Density-matrix conditions for an 11-site piece of the triangular lattice in the attractive Hubbard model

The sites, with one orbital each, lie on a triangular grid:

 1   2       3   4
   5   6   7   8   9
            10  11

The 18 nearest-neighbour bonds are 1–2, 3–4, 5–6–7–8–9, 10–11, 1–5, 2–5, 2–6, 3–7, 3–8, 4–8, 4–9, 7–10, 8–10, 8–11 and 9–11. The Hamiltonian is H = −Σ tᵢⱼhᵢⱼ + U Σ nᵢ↑nᵢ↓, where hᵢⱼ = Σσ (c†ᵢσ cⱼσ + h.c.) hops along a bond. The hopping tᵢⱼ is 1.5 on 4–9 and 9–11, and 1 on the other bonds, with U = −6.

We bound E₀, the lowest energy of this finite lattice model with 10 electrons and any spin, by minimizing ⟨H⟩ under conditions that every two-electron density matrix obeys. The dual solutions are verified in interval arithmetic.

Bounds are rounded outwards (lower ones down, upper ones up, after a tiny safety margin that can shift even round values). Gaps, gains and their percentages come from the printed numbers.

The one-electron levels are −3.945, −2.632, −1.419, −1, −0.066, 1 (twice), 1.116, 1.556, 1.894 and 2.496, so 10 free electrons close a shell below a gap of 1.066. The best determinant found gives E₀ ≤ −36.032 and a Lanczos vector of spin 0 over 213,444 determinants gives E₀ ≤ −37.646, a correlation energy of 1.614.

Averaged over spin rotations and the four permutations of the sites that preserve H, the one- and two-electron density matrices have 1645 distinct entries, which fix ⟨H⟩ and are tied by ⟨Σnᵢ⟩ = 10 and ⟨c†c(Σnᵢ − 10)⟩ = 0. Condition D asks for ⟨A†A⟩ ≥ 0 for every combination A of products cc, which gives blocks of 66 singlet and 55 triplet pairs. Alone, it lets all 45 electron pairs take the ground state of two electrons with the one-body terms divided by 9. That energy is at least −6.0411 for a singlet and −0.7309 for a triplet, so E₀ ≥ 45×(−6.0411) = −271.8495. This puts 3.48 electrons in one orbital.

Q does the same for c†c†, and G for c†c less a constant, with 121 charge and 121 spin operators. T1 and T2 ask for ⟨A†A + AA†⟩ ≥ 0 with A made of ccc or of c†cc, in which three-electron terms cancel. Here their terms lie on at most two sites or on one of the 30 connected triples. Symmetry splits the blocks further.

conditions | largest block | seconds | E₀ ≥ | gap/correlation energy
DQ | 40 | 2.9 | −271.055 | 14462%
DG | 69 | 3.6 | −38.677 | 64%
DQG | 69 | 4.8 | −38.490 | 52%
DQG + T1 | 93 | 5.7 | −38.311 | 41%
DQG + T2 terms within a bond | 71 | 4.6 | −38.415 | 48%
DQG + T2 terms on any two sites | 191 | 5.7 | −38.062 | 26%
DQG + T1 + T2 | 287 | 19 | −37.894 | 15%

The optima found violate the missing conditions by these lowest eigenvalues, for A with a unit vector of coefficients over distinct products of spin orbitals.

optimum | Q (singlet, triplet) | G (charge, spin) | T1 (spin ½, 3/2) | T2 (spin ½, 3/2)
D | −2.2, −2.2 | −13, −14 | −2.9, −2.9 | −14, −14
DQ | imposed | −4.0, −4.0 | −0.49, −0.42 | −4.0, −4.0
DG | −0.097, −0.024 | imposed | −0.11, −0.026 | −0.15, −0.10
DQG | imposed | imposed | −0.058, −0.026 | −0.089, −0.061
DQG + T1 | imposed | imposed | imposed | −0.069, −0.054

A most violated T2 operator at the DQG optimum has 3%, 63% and 34% of its weight on one, two and three sites. Of the 0.596 that T1 and T2 gain together, T1 alone brings 30% and T2 within bonds 13%. Taking one block out of DQG lowers its unrounded bound by 232.254 for G's spin block, 0.169 for Q's singlets, 0.109 for G's charge block, 0.056 for D's singlets, 0.004 for Q's triplets and 0.001 for D's triplets. Some of the uncertified optimal moments compare with the symmetry-averaged trial state's as follows.

moment | DQ | DQG | all five | trial state
⟨n₁⟩ | 0.954 | 1.232 | 1.278 | 1.364
⟨n₂⟩ | 0.902 | 0.601 | 0.592 | 0.545
⟨n₃⟩ | 0.937 | 1.022 | 1.021 | 1.048
⟨n₄⟩ | 0.909 | 0.928 | 0.918 | 0.883
⟨n₆⟩ | 0.936 | 1.241 | 1.309 | 1.441
⟨n₁↑n₁↓⟩ | 4.288 | 0.562 | 0.580 | 0.623
⟨n₂↑n₂↓⟩ | 4.056 | 0.228 | 0.219 | 0.197
⟨n₃↑n₃↓⟩ | 4.212 | 0.438 | 0.430 | 0.439
⟨n₄↑n₄↓⟩ | 4.082 | 0.379 | 0.364 | 0.343
⟨n₆↑n₆↓⟩ | 4.204 | 0.554 | 0.579 | 0.650
⟨h₁₂⟩ | 0.069 | 0.741 | 0.742 | 0.756
⟨h₂₅⟩ | 0.068 | 0.772 | 0.731 | 0.697
⟨h₂₆⟩ | 0.072 | 0.684 | 0.684 | 0.673
⟨h₃₄⟩ | 0.076 | 0.756 | 0.746 | 0.743
⟨h₃₇⟩ | 0.078 | 0.740 | 0.745 | 0.764
⟨S₁·S₂⟩ | −0.002 | −0.036 | −0.037 | −0.040
⟨S₂·S₅⟩ | −0.002 | −0.034 | −0.035 | −0.036
⟨S₂·S₆⟩ | −0.002 | −0.029 | −0.033 | −0.034
⟨S₃·S₄⟩ | −0.003 | −0.032 | −0.035 | −0.037
natural occupation 4 | 1.000 | 1.641 | 1.589 | 1.583
natural occupation 5 | 0.976 | 1.441 | 1.464 | 1.576
natural occupation 6 | 0.886 | 0.421 | 0.434 | 0.398
natural occupation 7 | 0.879 | 0.364 | 0.388 | 0.346

As the electron number N varies, the first three rungs give these lower bounds.

N | best determinant | trial spin | E₀ ≤ | DQ | DG | DQG | last gap/correlation energy
6 | −23.143 | 0 | −25.088 | −91.756 | −25.439 | −25.412 | 17%
7 | −25.139 | 1/2 | −27.094 | −127.633 | −29.003 | −28.952 | 95%
8 | −29.789 | 0 | −31.647 | −169.530 | −32.425 | −32.337 | 37%
9 | −31.453 | 1/2 | −33.354 | −217.394 | −35.654 | −35.500 | 113%
10 | −36.032 | 0 | −37.646 | −271.055 | −38.677 | −38.490 | 52%
11 | −37.118 | 1/2 | −38.971 | −330.001 | −41.553 | −41.183 | 119%
12 | −41.363 | 0 | −42.967 | −277.259 | −44.214 | −43.742 | 48%